Closed-walk bounds for the Γ-matrix Kitaev model on a 1/5-depleted triangular lattice, K = (2, 3, 3, 2)

Spins 3/2, each with five anticommuting Hermitian matrices Γ that square to 1, sit on an infinite triangular lattice with 1/5 of its sites removed. Its 2D cell has four sites (A1, A2, B1, B2), and B1(1,0) is B1 shifted by (1,0) cells. Each cell's nine bonds form four symmetry classes:
class 1, K₁ = 2: A1–B1, A1–B1(1,0), A2–B2, A2–B2(−1,0) (making chains)
class 2, K₂ = 3: A1–A2, A1–A2(1,0) (making chains)
class 3, K₃ = 3: B1–B2(0,−1) (making dimers)
class 4, K₄ = 2: A1–B2, A2–B1 (making dimers)
A site uses a different Γ for each of its bonds in H = Σ K ΓᵢΓⱼ. Bound the ground-state energy per site, e, without assuming a flux sector.

Bounds are rounded outwards (lower ones down, upper ones up), and any percentage after “over” down. Gaps come from the printed bounds.

Kitaev's mapping turns H into free Majorana fermions with conserved bond signs uᵢⱼ = −uⱼᵢ = ±1. For the best signs, e = −⟨|ε|⟩/2, averaged over the eigenvalues ε of Mᵢⱼ = iKuᵢⱼ. Row sums show |ε| ≤ 12. The moments μₙ = ⟨εⁿ⟩ count closed walks, and odd loops cancel against their reverses. Let w₁, w₂, w₃, w₄, w₅ be the mean product of iu around these loops, from −1 (π flux) to 1:
w₁: A1–A2–B2–A2(1,0), two squares a cell
w₂: A1–B1–A2–B2, two squares a cell
w₃: A1–A2–B2–A2(1,0)–A1(1,0)–B1(1,0), two hexagons a cell
w₄: A1–B1–B2(0,−1)–A2(1,−1)–B2(1,−1)–B1(1,0), one hexagon a cell
w₅: A1–B1–A2–B2–A2(1,0)–B1(1,0), two hexagons a cell
With ΣK² = 30 at A1 and 21 at B1,
  μ₂ = 51/2
  μ₄ = 2343/2 + 144w₁ + 64w₂
  μ₆ = 127749/2 + 17496w₁ + 7392w₂ + 864w₃ + 432w₄ + 384w₅
  μ₈ = 7534919/2 + 1615104w₁ + 652672w₂ + 148608w₃ + 63360w₄ + 58880w₅ + 129920v
where −1 ≤ v ≤ 1 averages the 30 further loops a cell that 8 steps can trace.

Cauchy–Schwarz gives e ≥ −√μ₂/2 ≥ −2.5249. An even polynomial that touches t = |ε| from above at 3 and 7 uses more:
  53361 + 9223t² − 137t⁴ + t⁶ − 42000t = (t − 3)²(t − 7)²(121 + 20t + t²) ≥ 0.
Averaging gives 42000⟨|ε|⟩ ≤ 383853/2 − 2232w₁ − 1376w₂ + 864w₃ + 432w₄ + 384w₅, which is at most 394429/2, at w₁ = −1, w₂ = −1, w₃ = 1, w₄ = 1 and w₅ = 1. So e ≥ −56347/24000 > −2.3478.

For a trial sector, take u = 1 along each bond as listed, but −1 on A1–A2 and A2–B1, repeated in every cell. Then w₁ = −1, w₂ = −1, w₃ = 1, w₄ = 1 and w₅ = 1, and this sector has μ₄ = 1927/2 and μ₆ = 81333/2. Hölder's inequality gives e ≤ −√(μ₂³/μ₄)/2 ≤ −2.0742, and polynomials under |ε| of degree 8, 12 and 60 give −2.3038, −2.3298 and −2.3380. An uncertified band sum is −2.3381.

Any even polynomial above |ε| on [0, 12] bounds e from below once every loop is given its worst flux. A linear program picks one of each degree, and Sturm's theorem checks it. The last two columns describe the uncertified optimum, and like the gap they use the loop relations.
degree | loop types | e ≥ | with loop relations | relative gap to −2.3380 | touches at t | w₁, w₂, w₃, w₄
2 | 0 | −2.5249 | −2.5249 | 8.0% | 5.0 | –
4 | 2 | −2.4692 | −2.4692 | 5.6% | 4.8, 12.0 | −1, −1
6 | 5 | −2.3434 | −2.3434 | 0.23% | 2.8, 6.6 | −1, −1, 1, 1
8 | 16 | −2.3434 | −2.3425 | 0.19% | 2.8, 6.6, 12.0 | −1, −1, 1, 1
10 | 71 | −2.3434 | −2.3396 | 0.068% | 2.7, 5.8, 6.7 | −1.00, −1.00, 1, 1
12 | 342 | −2.3434 | −2.3394 | 0.060% | 2.7, 5.2, 6.7, 12.0 | −1, −1, 1, 1
The 11862 loop relations at degree 12 are among the linear inequalities that follow when two loops' signs fix that of a third.

The best lower bound is the table's entry for degree 12 with loop relations, from a separate polynomial that isn't printed. So −2.3394 ≤ e ≤ −2.3380. At degree 12 with the loop relations, w₁ ≥ −0.96 would force e ≥ −2.3376, so over 98% of those squares have π flux; and w₂ ≥ −0.93 would force e ≥ −2.3377, so over 96% of those squares have π flux; and w₃ ≤ 0.95 would force e ≥ −2.3377, so over 97% of those hexagons have zero flux. Only w₁, w₂ and w₃ were tested in this way.